BC₃²²⁺ as a chain with a short middle bond: a lower bound from the local energy of a combination of Slater functions

An electron moves around these fixed nuclei, with positions (x, y, z) in bohr:
  1: charge 5 at (0, 0, −0.483)
  2: charge 6 at (0, 0, −0.171)
  3: charge 6 at (0, 0, 0.069)
  4: charge 6 at (0, 0, 0.381)
E is the ground-state energy. In atomic units, without the constant repulsion between the nuclei, H = −∇²/2 + V, where V is the sum over the nuclei of −(charge)/(distance from the nucleus). Write Δ for ∇².
A variational calculation with many Gaussians gives E ≈ −72.62 (computed). The task is to prove a lower bound without a basis set.

Terms that are alike share a coefficient, and are written as sums:
  Σ is over all the nuclei
  Σ_A is over nucleus 1
  Σ_B is over nucleus 2
  Σ_C is over nucleus 3
  Σ_D is over nucleus 4
  Σ_K is over the pair (2, 3), 0.24 apart
  Σ_L is over the pair (1, 2), 0.31 apart
  Σ_M is over the pair (3, 4), 0.31 apart
Inside a sum, a is the electron's distance from the first nucleus and b from the second. So |∇a| = 1 and Δa = 2/a, and c = ∇a·∇b is the cosine of the angle between the directions to the two nuclei. Also r² = x² + y² + z².

For a positive function P, which may have cusps but no kink across a surface, the local energy of φ = P is
  W = Hφ/φ = V − ΔP/(2P).
For any state ψ, integration by parts gives ⟨ψ|H − W|ψ⟩ = ∫|∇ψ − ψ∇φ/φ|²/2 ≥ 0, so E ≥ inf W (Barta's inequality). If P is a linear combination of fixed functions, W ≥ a given bound is one linear constraint on the coefficients for each point, so the best bound comes from linear programs, and needs no integrals. Only a few constraints are active. Adding a multiple of f to P changes W at the rate ((V − W)f − Δf/2)/P. The sum of these rates, weighted by the active constraints' Lagrange multipliers, is the rate at which the best bound starts to change, so it gives the coefficient's sign. The exception is an f that outgrows P far away, as a negative coefficient would then make P negative. Limits are for ε → 0⁺. Where W diverges, the constraint is that its leading coefficient is not negative, and the rates are those of that coefficient. The rates use the printed coefficients. Multipliers and optimized values are only computed. The multipliers add up to 1, apart from those where W diverges, and negligible ones are left out. “Proved” means that P > 0 and W ≥ the bound were verified for all configurations by interval arithmetic on boxes, with 1/r as a coordinate far away, and with each pole bounded through its coefficient. Proved bounds are rounded down, and the gaps and their percentages come from the bounds and E as printed.

Far away, W tends to −k²/2 if P falls off as exp(−kr), so the bound can only approach E if k ≤ √(−2E) ≈ 12.1. Start with equal orbitals on all the nuclei, P = Σ(exp(−10a)). At a nucleus, W has a pole with coefficient 10/P minus the charge. For one nucleus of each kind:
  nucleus 1: P ≈ 1.048, coefficient 4.542
  nucleus 2: P ≈ 1.139, coefficient 2.780
  nucleus 3: P ≈ 1.139, coefficient 2.780
  nucleus 4: P ≈ 1.048, coefficient 3.542
No pole is negative, and E ≥ −95 is proved, which leaves a gap of 22 to the computed E. W is lowest at (0, 0, −0.05), 0.12 from nuclei 2 and 3, which is constraint (1).

Each new term comes from a scan of simple ones, with exponents and constants sized from the variational calculation. Every candidate in turn is added, with all the coefficients roughly optimized, and is set aside if that fails or makes them very large. One of the rest is picked by how close its bound comes to the computed E, with a penalty for a long formula. The other candidates shown are sampled afterwards, favouring those that gain, but leaving out any that beat it or nearly tie. Pairs of the candidates shown are tried too, though some may be skipped. A pair is kept only if it looks clearly better than those tried that include the term picked and have no tiny coefficient. The search also tries dropping a term that it added earlier. These tries are reported only when they are adopted.

Round 1. About 120 candidates are tried for a term βf, including these:
  f = Σ_K(b exp(−10a)), Δf = Σ_K((2/b − 20b/a + 100b − 20c) exp(−10a)). It outgrows P far away, so β ≥ 0.
  f = exp(−15√(0.1 + r²)), Δf = (225r²/(0.1 + r²) + 15r²/((0.1 + r²)√(0.1 + r²)) − 45/√(0.1 + r²)) exp(−15√(0.1 + r²)).
  f = Σ_M(exp(−10b)/(0.5 + a)), Δf = Σ_M((−20/(b(0.5 + a)) + 100/(0.5 + a) − 2/(a(0.5 + a)²) + 20c/(0.5 + a)² + 2/(0.5 + a)³) exp(−10b)).
  f = Σ_M(exp(−5a − 10b)), Δf = Σ_M((−10/a − 20/b + 125 + 100c) exp(−5a − 10b)).
With all the coefficients optimized again:
  f | rate at (1) | best β | bound
  Σ_K(b exp(−10a)) | −8.6 | no gain (meaning under about 1% of what is left to gain)
  exp(−15√(0.1 + r²)) | 0.47 | 40 | −86.5
  Σ_M(exp(−10b)/(0.5 + a)) | −2.2 | −0.29 | −94.0
  Σ_M(exp(−5a − 10b)) | −0.92 | −0.43 | −94.3
Keep exp(−15√(0.1 + r²)), so that P = Σ(exp(−10a)) + β exp(−15√(0.1 + r²)).
With β = 40, E ≥ −86.6 is proved, which leaves a gap of 14.
At the optimum, the active constraint is:
  (1) (0, 0, 0.23), 0.15 from nucleus 4: multiplier 1

Round 2. About 110 candidates are tried for a term γf, including these:
  f = Σ_M((b − a) exp(−10b)), Δf = Σ_M((−2/a + 2/b − 40 + 20a/b − 100a + 100b + 20c) exp(−10b)).
  f = Σ_K((a + b) exp(−5a − 5b)), Δf = Σ_K((2/a + 2/b − 40 − 10a/b − 10b/a + 50a + 50b − 20c + 50ac + 50bc) exp(−5a − 5b)). It outgrows P far away, so γ ≥ 0.
  f = Σ_L((a − b)² exp(−5a − 5b)), Δf = Σ_L((4(a − b)/a − 10(a − b)²/a − 4(a − b)/b − 10(a − b)²/b + 4(1 − c) + 50(1 + c)(a − b)²) exp(−5a − 5b)).
  f = z² exp(−10√(0.1 + r²))/(0.1 + r²), Δf = (2/(0.1 + r²) − 70z²/((0.1 + r²)√(0.1 + r²)) − 14z²/(0.1 + r²)² + 100r²z²/(0.1 + r²)² + 50r²z²/((0.1 + r²)²√(0.1 + r²)) + 8r²z²/(0.1 + r²)³) exp(−10√(0.1 + r²)).
  f = Σ_B(a exp(−15a)), Δf = Σ_B((2/a − 60 + 225a) exp(−15a)).
  f = Σ_B(a exp(−30a)), Δf = Σ_B((2/a − 120 + 900a) exp(−30a)).
With all the coefficients optimized again:
  f | rate at (1) | best γ | bound
  Σ_M((b − a) exp(−10b)) | 7.8 | 0.21 | −84.9
  Σ_K((a + b) exp(−5a − 5b)) | 0.072 | no gain
  Σ_L((a − b)² exp(−5a − 5b)) | −0.024 | −6.0 | −86.4
  z² exp(−10√(0.1 + r²))/(0.1 + r²) | 0.70 | 5.4 | −84.1
  Σ_B(a exp(−15a)) | −0.10 | no gain
  Σ_B(a exp(−30a)) | −0.0014 | no gain
Keep z² exp(−10√(0.1 + r²))/(0.1 + r²), so that P = Σ(exp(−10a)) + β exp(−15√(0.1 + r²)) + γz² exp(−10√(0.1 + r²))/(0.1 + r²).
With γ = 6 and β = 50, E ≥ −84.1 is proved, which leaves a gap of 11.
At the optimum, the active constraints are:
  (1) (0, 0, −0.094), 0.077 from nucleus 2: multiplier 0.9
  (2) (0, 0, −0.31), 0.14 from nucleus 2: multiplier 0.1

Round 3. About 110 candidates are tried for a term δf, including these:
  f = Σ_K(exp(−5a − 5b)), Δf = Σ_K((−10/a − 10/b + 50 + 50c) exp(−5a − 5b)).
  f = Σ_C(a exp(−10a)), Δf = Σ_C((2/a − 40 + 100a) exp(−10a)). It outgrows P far away, so δ ≥ 0.
  f = Σ_K((a² − b²) exp(−30a)), Δf = Σ_K((−180a + 60b²/a + 900a² − 900b² + 120bc) exp(−30a)).
  f = Σ_K(b exp(−10a)). It outgrows P far away, so δ ≥ 0.
  f = Σ_K((a − b)² exp(−5a − 5b)), Δf = Σ_K((4(a − b)/a − 10(a − b)²/a − 4(a − b)/b − 10(a − b)²/b + 4(1 − c) + 50(1 + c)(a − b)²) exp(−5a − 5b)).
  f = Σ_D(a exp(−10a)), Δf = Σ_D((2/a − 40 + 100a) exp(−10a)). It outgrows P far away, so δ ≥ 0.
  f = Σ_C(a exp(−15a)), Δf = Σ_C((2/a − 60 + 225a) exp(−15a)).
With all the coefficients optimized again:
  f | rates at (1), (2) | weighted sum | best δ | bound
  Σ_K(exp(−5a − 5b)) | 11, −1.8 | 9.7 | 0.71 | −81.3
  Σ_C(a exp(−10a)) | −0.63, −0.26 | −0.59 | no gain
  Σ_K((a² − b²) exp(−30a)) | 1.6, 0.46 | 1.5 | 1.0 | −82.7
  Σ_K(b exp(−10a)) | −5.4, 4.9 | −4.4 | no gain
  Σ_K((a − b)² exp(−5a − 5b)) | −0.72, 0.19 | −0.63 | −6.9 | −81.6
  Σ_D(a exp(−10a)) | −0.27, −0.045 | −0.25 | no gain
  Σ_C(a exp(−15a)) | −0.30, −0.12 | −0.28 | −1.9 | −83.5
Keep Σ_K(exp(−5a − 5b)), so that P = Σ(exp(−10a)) + β exp(−15√(0.1 + r²)) + γz² exp(−10√(0.1 + r²))/(0.1 + r²) + δ Σ_K(exp(−5a − 5b)).
With δ = 0.7, γ = 15 and β = 26, E ≥ −81.4 is proved, which leaves a gap of 8.8.
At the optimum, the active constraints are:
  (1) (0, 0, −0.31), 0.14 from nucleus 2: multiplier 0.63
  (2) (0.32, 0, 0), 0.33 from nucleus 3: multiplier 0.34
  (3) (0, 0, −0.04), 0.11 from nucleus 3: multiplier 0.03

Round 4. So far k = 10. Try other values in P = Σ(exp(−ka)) + β exp(−15√(0.1 + r²)) + γz² exp(−k√(0.1 + r²))/(0.1 + r²) + δ Σ_K(exp(−0.5ka − 0.5kb)), optimizing the coefficients for each:
  k = 8.6: −81.4
  k = 9.6: −80.0
  k = 10: −81.3
  k = 11: −85.6
  k = 12: −91.4
Keep k = 9.6, so that P = Σ(exp(−9.6a)) + β exp(−15√(0.1 + r²)) + γz² exp(−9.6√(0.1 + r²))/(0.1 + r²) + δ Σ_K(exp(−4.8a − 4.8b)).
With δ = 1.1, γ = 18 and β = 30, E ≥ −80.2 is proved, which leaves a gap of 7.6.
At the optimum, the active constraints are:
  (1) (0, 0, −0.31), 0.14 from nucleus 2: multiplier 0.64
  (2) (0.3, 0, 0), 0.31 from nucleus 3: multiplier 0.33
  (3) (0, 0, −0.02), 0.089 from nucleus 3: multiplier 0.03

Round 5. About 110 candidates are tried for a term ηf, including these:
  f = Σ_D(a exp(−9.6a)), Δf = Σ_D((2/a − 38.4 + 92.16a) exp(−9.6a)). It outgrows P far away, so η ≥ 0.
  f = Σ_K((b − a) exp(−9.6b)), Δf = Σ_K((−2/a + 2/b − 19.2(b − a)/b + 19.2(c − 1) + 92.16(b − a)) exp(−9.6b)).
  f = Σ_M((a + b)² exp(−4.8a − 4.8b)), Δf = Σ_M((4(a + b)/a − 9.6(a + b)²/a + 4(a + b)/b − 9.6(a + b)²/b + 4(1 + c) − 38.4(1 + c)(a + b) + 46.08(1 + c)(a + b)²) exp(−4.8a − 4.8b)). It outgrows P far away, so η ≥ 0.
  f = Σ_K(b² exp(−9.6a)), Δf = Σ_K((6 − 19.2b²/a + 92.16b² − 38.4bc) exp(−9.6a)). It outgrows P far away, so η ≥ 0.
  f = Σ_L(ab exp(−4.8a − 4.8b)), Δf = Σ_L((2a/b + 2b/a − 9.6a(2 + c) − 9.6b(2 + c) + 2c + 46.08ab(1 + c)) exp(−4.8a − 4.8b)). It outgrows P far away, so η ≥ 0.
With all the coefficients optimized again:
  f | rates at (1), (2), (3) | weighted sum | best η | bound
  Σ_D(a exp(−9.6a)) | −0.045, 0.26, −0.38 | 0.046 | no gain
  Σ_K((b − a) exp(−9.6b)) | −0.16, 0.52, 4.6 | 0.21 | no gain
  Σ_M((a + b)² exp(−4.8a − 4.8b)) | −0.17, 2.2, −0.49 | 0.60 | 0.47 | −79.7
  Σ_K(b² exp(−9.6a)) | 1.9, 0.31, −0.90 | 1.3 | 1.4 | −78.5
  Σ_L(ab exp(−4.8a − 4.8b)) | 0.016, 0.34, −0.10 | 0.12 | 3.2 | −79.6
Keep Σ_K(b² exp(−9.6a)), so that P = Σ(exp(−9.6a)) + β exp(−15√(0.1 + r²)) + γz² exp(−9.6√(0.1 + r²))/(0.1 + r²) + δ Σ_K(exp(−4.8a − 4.8b)) + η Σ_K(b² exp(−9.6a)).
With η = 1.5, δ = 1.4, γ = 17 and β = 28, E ≥ −78.7 is proved, which leaves a gap of 6.1.
At the optimum, the active constraints are:
  (1) (0, 0, 0.2426), 0.14 from nucleus 4: multiplier 0.41
  (2) (0.07, 0, 0), 0.098 from nucleus 3: multiplier 0.36
  (3) (0.001, 0, 0.126), 0.057 from nucleus 3: multiplier 0.23

Round 6. About 110 candidates are tried for a term ζf, including these:
  f = Σ_D(a exp(−9.6a)).
  f = Σ_D(a² exp(−9.6a)), Δf = Σ_D((6 − 57.6a + 92.16a²) exp(−9.6a)).
  f = Σ_M(exp(−4.8a − 4.8b)/(a + b)), Δf = Σ_M((−9.6/(a(a + b)) − 9.6/(b(a + b)) + 46.08(1 + c)/(a + b) − 2/(a(a + b)²) − 2/(b(a + b)²) + 19.2(1 + c)/(a + b)² + 4(1 + c)/(a + b)³) exp(−4.8a − 4.8b)).
  f = Σ_M(exp(−4.8a − 9.6b)), Δf = Σ_M((−9.6/a − 19.2/b + 23.04(5 + 4c)) exp(−4.8a − 9.6b)).
With all the coefficients optimized again:
  f | rates at (1), (2), (3) | weighted sum | best ζ | bound
  Σ_D(a exp(−9.6a)) | 0.934, −0.352, −1.15 | −0.0083 | no gain
  Σ_D(a² exp(−9.6a)) | −0.10, −0.10, −0.26 | −0.14 | no gain
  Σ_M(exp(−4.8a − 4.8b)/(a + b)) | 78, −7.9, 54 | 42 | 0.091 | −77.2
  Σ_M(exp(−4.8a − 9.6b)) | 9.7, −0.81, 1.7 | 4.1 | 1.3 | −77.6
Keep Σ_M(exp(−4.8a − 4.8b)/(a + b)), so that P = Σ(exp(−9.6a)) + β exp(−15√(0.1 + r²)) + γz² exp(−9.6√(0.1 + r²))/(0.1 + r²) + δ Σ_K(exp(−4.8a − 4.8b)) + η Σ_K(b² exp(−9.6a)) + ζ Σ_M(exp(−4.8a − 4.8b)/(a + b)).
With ζ = 0.09, η = 4.4, δ = 2.3, γ = 10 and β = 20, E ≥ −77.4 is proved, which leaves a gap of 4.8.
At the optimum, the active constraints are:
  (1) (0, 0, −0.34), 0.14 from nucleus 1: multiplier 0.37
  (2) (0.079, 0, 0.096), 0.083 from nucleus 3: multiplier 0.33
  (3) (0.03, 0, −0.11), 0.068 from nucleus 2: multiplier 0.18
  (4) (0.12, 0, 0.03), 0.13 from nucleus 3: multiplier 0.12

Round 7. About 110 candidates are tried for a term κf, including these:
  f = Σ_B(a exp(−15a)).
  f = Σ_L(exp(−9.6a − 4.8b)), Δf = Σ_L((−19.2/a − 9.6/b + 23.04(5 + 4c)) exp(−9.6a − 4.8b)).
  f = Σ_A(a exp(−9.6a)), Δf = Σ_A((2/a − 38.4 + 92.16a) exp(−9.6a)).
  f = Σ_K(exp(−9.6b)/(0.2 + a)), Δf = Σ_K((−19.2/(b(0.2 + a)) + 92.16/(0.2 + a) − 2/(a(0.2 + a)²) + 19.2c/(0.2 + a)² + 2/(0.2 + a)³) exp(−9.6b)).
  f = Σ_K(a² exp(−9.6b)), Δf = Σ_K((6 − 19.2a²/b + 92.16a² − 38.4ac) exp(−9.6b)).
  f = Σ_L((a − b) exp(−9.6a)), Δf = Σ_L((2/a − 19.2(a − b)/a − 2/b + 19.2(c − 1) + 92.16(a − b)) exp(−9.6a)).
With all the coefficients optimized again:
  f | rates at (1), (2), (3), (4) | weighted sum | best κ | bound
  Σ_B(a exp(−15a)) | 0.22, −0.23, 0.62, −0.17 | 0.097 | 1.5 | −77.1
  Σ_L(exp(−9.6a − 4.8b)) | 9.1, −0.094, −0.88, −0.18 | 3.2 | 1.3 | −75.9
  Σ_A(a exp(−9.6a)) | 1.0, −0.11, −0.44, −0.12 | 0.24 | 1.8 | −77.0
  Σ_K(exp(−9.6b)/(0.2 + a)) | −3.6, 12, 2.7, 5.4 | 3.8 | 0.058 | −77.1
  Σ_K(a² exp(−9.6b)) | −0.020, 0.74, −0.45, −0.46 | 0.10 | no gain
  Σ_L((a − b) exp(−9.6a)) | 5.4, −0.065, −0.24, −0.075 | 1.9 | 1.7 | −75.8
Keep Σ_L((a − b) exp(−9.6a)), so that P = Σ(exp(−9.6a)) + β exp(−15√(0.1 + r²)) + γz² exp(−9.6√(0.1 + r²))/(0.1 + r²) + δ Σ_K(exp(−4.8a − 4.8b)) + η Σ_K(b² exp(−9.6a)) + ζ Σ_M(exp(−4.8a − 4.8b)/(a + b)) + κ Σ_L((a − b) exp(−9.6a)).
With κ = 1.6, ζ = 0.15, η = 0.6, δ = 1.6, γ = 7 and β = 28, E ≥ −75.9 is proved, which leaves a gap of 3.3.
At the optimum, the active constraints are:
  (1) (0.069, 0, 0.044), 0.073 from nucleus 3: multiplier 0.62
  (2) (0.12, 0, 0.21), 0.19 from nucleus 3: multiplier 0.29
  (3) (0, 0, −0.27), 0.099 from nucleus 2: multiplier 0.09
  (4) (ε, 0, −0.483), on nucleus 1: the coefficient of 1/ε in W, multiplier 0.043

Round 8. About 110 candidates are tried for a term νf, including these:
  f = Σ_K((a − b)² exp(−4.8a − 4.8b)), Δf = Σ_K((4(a − b)/a − 9.6(a − b)²/a − 4(a − b)/b − 9.6(a − b)²/b + 4(1 − c) + 46.08(1 + c)(a − b)²) exp(−4.8a − 4.8b)).
  f = z exp(−9.6√(0.03 + r²))/(0.03 + r²), Δf = (−48z/((0.03 + r²)√(0.03 + r²)) − 10z/(0.03 + r²)² + 92.16r²z/(0.03 + r²)² + 48r²z/((0.03 + r²)²√(0.03 + r²)) + 8r²z/(0.03 + r²)³) exp(−9.6√(0.03 + r²)).
  f = Σ_K((a² − b²) exp(−15a)), Δf = Σ_K((−90a + 30b²/a + 225a² − 225b² + 60bc) exp(−15a)).
  f = Σ_B(exp(−9.6a)), Δf = Σ_B((92.16 − 19.2/a) exp(−9.6a)).
  f = Σ_M(exp(−9.6b)/(0.5 + a)), Δf = Σ_M((−19.2/(b(0.5 + a)) + 92.16/(0.5 + a) − 2/(a(0.5 + a)²) + 19.2c/(0.5 + a)² + 2/(0.5 + a)³) exp(−9.6b)).
With all the coefficients optimized again:
  f | rates at (1), (2), (3), (4) | weighted sum | best ν | bound
  Σ_K((a − b)² exp(−4.8a − 4.8b)) | 0.16, 0.045, 0.32, −0.0077 | 0.14 | 14 | −74.9
  z exp(−9.6√(0.03 + r²))/(0.03 + r²) | 22, 3.6, 3.3, 0.11 | 15 | 0.14 | −75.1
  Σ_K((a² − b²) exp(−15a)) | 0.053, −0.015, −1.9, 0.016 | −0.14 | −1.2 | −75.7
  Σ_B(exp(−9.6a)) | −5.5, −1.1, 6.7, −0.42 | −3.1 | −0.071 | −75.6
  Σ_M(exp(−9.6b)/(0.5 + a)) | −3.2, 0.51, −0.19, −0.0020 | −1.9 | −0.32 | −75.4
Keep Σ_K((a − b)² exp(−4.8a − 4.8b)), so that P = Σ(exp(−9.6a)) + β exp(−15√(0.1 + r²)) + γz² exp(−9.6√(0.1 + r²))/(0.1 + r²) + δ Σ_K(exp(−4.8a − 4.8b)) + η Σ_K(b² exp(−9.6a)) + ζ Σ_M(exp(−4.8a − 4.8b)/(a + b)) + κ Σ_L((a − b) exp(−9.6a)) + ν Σ_K((a − b)² exp(−4.8a − 4.8b)).
With ν = 14, κ = 1.4, ζ = 0.21, η = 3, δ = 4.01, γ = 14.5 and β = 45, E ≥ −75 is proved, which leaves a gap of 2.4.

In all, P = Σ(exp(−9.6a)) + 45 exp(−15√(0.1 + r²)) + 14.5z² exp(−9.6√(0.1 + r²))/(0.1 + r²) + 4.01 Σ_K(exp(−4.8a − 4.8b)) + 3 Σ_K(b² exp(−9.6a)) + 0.21 Σ_M(exp(−4.8a − 4.8b)/(a + b)) + 1.4 Σ_L((a − b) exp(−9.6a)) + 14 Σ_K((a − b)² exp(−4.8a − 4.8b))
gives E ≥ −75. The gap is 3.3% of the binding energy, −E.